Exact dimer ground states of a spin-½ chain with two dimers per cell

Each cell n ∈ ℤ has spins aₙ, bₙ, cₙ and dₙ of length ½ (ħ = 1), in that order. With Tₙ = aₙ + bₙ and Uₙ = cₙ + dₙ,

H = D + λV, D = Σₙ [0.5 Tₙ² + Uₙ²], V = Σₙ [dₙ·Tₙ₊₁ + cₙ·Tₙ + aₙ·Uₙ].

Singlets on these dimers have energy 0. Bracket the range −λ₋ ≤ λ ≤ λ₊ in which no state is lower.

Bounds are rounded outwards (lower ones down, upper ones up). Percentages come from the printed bounds.

If C is a spin, or a sum of spins, outside a dimer of total spin T, and has length at most ℓ, then −r T²/2 ≤ C·T ≤ ℓ T²/2, with r = 1 for ℓ = ½ and ℓ + 1 otherwise, the triplet being the worst case. H ≥ 0 as long as each dimer's term in D pays for its terms in λV.

For λ > 0, the terms of V, grouped by dimer, obey (dₙ₋₁ + cₙ)·Tₙ ≥ −2 Tₙ²/2 and aₙ·Uₙ ≥ −Uₙ²/2, so λ₊ ≥ 1/2. H is also the sum of the translates of

0.5 T₂² + 0.25 U₁² + 0.75 U₂² + λ[d₁·T₂ + c₂·T₂ + a₂·U₂],

which on c₁…d₂ first turns negative at |λ| = 0.9246 for total spin 0, 0.8735 for 1 and 1.7423 for 2 (and no sooner for any other), so λ₊ ≥ 0.873.

Any state with ⟨λV⟩ < 0 wins once |λ| > ⟨D⟩/|⟨V⟩|. Trial states that gained little or nothing are left out. As a product state that repeats every cell, couple a₁ with c₁ to a singlet, so that ⟨a₁·c₁⟩ = −3/4; likewise d₁ with b₂. Per cell this has ⟨D⟩ = 9/4 and ⟨V⟩ = −9/4, so λ₊ ≤ 1. The best state of a finite run, with singlets elsewhere, gives λ₊ ≤ 0.9911 on a₁…d₃ (total spin 0). Matrix-product states of bond dimension χ give λ₊ ≤ 2.1685/2.3912 ≤ 0.9069 (χ = 4) and 1.9191/2.1510 ≤ 0.8922 (χ = 8). The shares printed above for c₁…d₂ are rounded, so its optimized bound below is higher. Sharing each term among its copies in a cluster, equally or optimally, gives these lower bounds on λ₊:

best cluster tried of each length | equal shares | optimized | short of 0.8922 by | time
d₁…d₂ | 0.786 | 0.786 | 12% | 0.03 s
c₁…d₂ | 0.835 | 0.875 | 1.9% | 0.02 s
d₁…b₃ | 0.683 | 0.880 | 1.4% | 0.03 s
c₁…b₃ | 0.685 | 0.880 | 1.4% | 0.06 s
c₁…c₃ | 0.7239 | 0.8859 | 0.71% | 0.09 s
a₁…b₃ | 0.879 | 0.8892 | 0.34% | 0.2 s
d₁…b₄ | 0.728 | 0.8896 | 0.29% | 0.7 s
c₁…b₄ | 0.767 | 0.8904 | 0.20% | 4 s

So 0.8904 ≤ λ₊ ≤ 0.8922. The lower bound comes from the row c₁…b₄, and the upper from the state with χ = 8, by separate certificates that are not printed.

For λ < 0, the terms of −V, grouped by dimer, obey −(dₙ₋₁ + cₙ)·Tₙ ≥ −Tₙ²/2 and −aₙ·Uₙ ≥ −(1/2) Uₙ²/2, so λ₋ ≥ 1. H is also the sum of the translates of

0.225 T₂² + 0.275 T₃² + U₂² + λ[0.1 d₁·T₂ + 0.9 d₂·T₃ + c₂·T₂ + a₂·U₂],

which on d₁…b₃ first turns negative at |λ| = 1.5679 for total spin ½, 1.5698 for 3/2, 1.7179 for 5/2 and 2.0000 for 7/2, so λ₋ ≥ 1.567.

As a product state that repeats every cell, point a₁, b₁, c₁, d₁ up. Per cell this has ⟨D⟩ = 3 and ⟨V⟩ = 3/2, so λ₋ ≤ 2. Finite runs give λ₋ ≤ 1.8841 on c₁…d₂ (total spin 1), 1.7852 on a₁…d₂ (1), 1.6912 on c₁…d₃ (1) and 1.6707 on a₁…d₃ (1). Matrix-product states give λ₋ ≤ 1.54945/0.94566 ≤ 1.6385 (χ = 4), 1.32752/0.82874 ≤ 1.6019 (χ = 8) and 1.27584/0.80171 ≤ 1.5914 (χ = 16). The shares printed above for d₁…b₃ are rounded, so its optimized bound below is higher. Clusters give these lower bounds on λ₋:

best cluster tried of each length | equal shares | optimized | short of 1.5914 by | time
d₁…d₂ | 1.405 | 1.405 | 12% | 0.03 s
a₁…b₂ | 1.504 | 1.560 | 2.0% | 0.03 s
d₁…b₃ | 1.150 | 1.570 | 1.3% | 0.03 s
d₁…c₃ | 1.413 | 1.572 | 1.2% | 0.06 s
d₁…d₃ | 1.405 | 1.576 | 0.97% | 0.08 s
c₁…d₃ | 1.464 | 1.577 | 0.90% | 0.2 s
d₁…b₄ | 1.259 | 1.5816 | 0.62% | 0.8 s
d₁…c₄ | 1.426 | 1.5834 | 0.50% | 3 s

So 1.5834 ≤ λ₋ ≤ 1.5914. The lower bound comes from the row d₁…c₄, and the upper from the state with χ = 16, by separate certificates that are not printed.